A Landau-level droplet of nine spin-polarized fermions at L = 70 with inverse-square repulsion: bounds from smaller clusters

Nine spin-polarized fermions in the plane are restricted to one Landau level, with orbitals of angular momentum 0, 1, 2, … and total angular momentum L = 70, which leaves 5,708 states. A pair of relative angular momentum m (odd) has the energy V_m = 1/m, which is 1/r² in the lowest level, scaled. Bound the least interaction energy E.

Bounds are rounded outwards (lower ones down, upper ones up), the certificate's constant down, and the first term of each S(x) up. Gaps come from the printed numbers.

The energy is Σ V_m n_m, where n_m ≥ 0 is the mean number of pairs with that m, so conditions on the n_m bound it from below. The m of the 36 pairs sum to 9/2 times the part of L that isn't in the centre of mass, so Σ m n_m ≤ 9·70/2 = 315, a mean m ≤ 35/4. The optimum, on the convex hull of V_m, is n₇ = 4.5 and n₉ = 31.5, with V₇ = 1/7 and V₉ = 1/9, so E ≥ 4.5·(1/7) + 31.5·(1/9) → 4.14.

The guiding-centre structure factor at wave number √x is a mean square. Averaged over directions, that says S(x) = 4.5 exp(x/2) + Σ n_m L_m(x) ≥ 0, with Laguerre's L_m. With the first term rounded up, that optimum has S(0.4) ≈ 5.5 + 4.5·(−0.458) + 31.5·(−0.492) ≈ −12.1. Imposing it at 19 points up to x = 5 gives 6.85, at n₃ ≈ 13.53, n₅ ≈ 5.10, n₁₁ ≈ 11.20, n₁₉ ≈ 1.90 and n₂₁ ≈ 4.27 (rounded afterwards). The rounded certificate is V_m ≥ 0.4407 − 0.02023 m + 0.3257 L_m(0.4) + 0.05288 L_m(0.5) + 0.06685 L_m(1.2) for m = 1, 3, …, 69, so E ≥ 36·0.4407 − 0.02023·315 − 0.3257·5.5 − 0.05288·5.78 − 0.06685·8.2 ≥ 6.84. The unrounded certificate, which isn't printed, proves the stronger 6.85.

Clusters give another bound. Let e_k(M) be the least energy of k particles with angular momentum M. Any k of the nine have the same energy per pair as the whole, and a mean internal M ≤ 70(k − 1)/8, so the lower convex hull of e_k over all M ≤ 70 bounds that energy. Only M near the mean are listed, but the hull also takes in the others, bounded by diagonalization or by the hull for k − 1.
k = 3, mean M ≤ 35/2: for M = 13 to 22, e₃ ≥ 0.55, 0.5452, 0.4305, 0.4305, 0.4269, 0.3541, 0.3541, 0.3525, 0.3007, 0.3007. The hull rests on M = 15 and 18, so E ≥ (36/3)·[(1/6)·0.4305 + (5/6)·0.3541] ≥ 4.40.
k = 4, mean M ≤ 105/4: for M = 22 to 31, e₄ ≥ 1.026, 1.026, 1.0003, 0.9858, 0.8515, 0.8515, 0.836, 0.8281, 0.7266, 0.7266. The hull rests on M = 26 and 30, so E ≥ (36/6)·[(15/16)·0.8515 + (1/16)·0.7266] ≥ 5.06.

From above, the best single configuration, in the orbitals 0, 1, 6, 8, 9, 10, 11, 12, 13, has n₁, n₃, …, n₁₅ ≈ 4.85, 5.94, 5.60, 4.48, 3.25, 1.89, 1.58, 1.99 and, from all its unrounded n_m, E ≤ 9.72. Diagonalization gives 3.25, 7.69, 5.37, 3.99, 3.15, 2.44, 2.07, 1.99 and E ≤ 8.63.
bound | largest matrix | E ≥ | gap/8.63 | time
pairs | 1 | 4.14 | 52% | –
pairs and S(x) | 1 | 6.85 | 21% | 60 ms
k = 3 | 40 | 4.40 | 49% | 10 ms
k = 4 | 351 | 5.06 | 41% | 0.1 s

For L = 67 to 72, the best of these methods, rerun at each L, put E in [7.12, 9.20], [7.03, 8.88], [6.94, 8.73], [6.85, 8.63], [6.76, 8.27], [6.67, 8.27].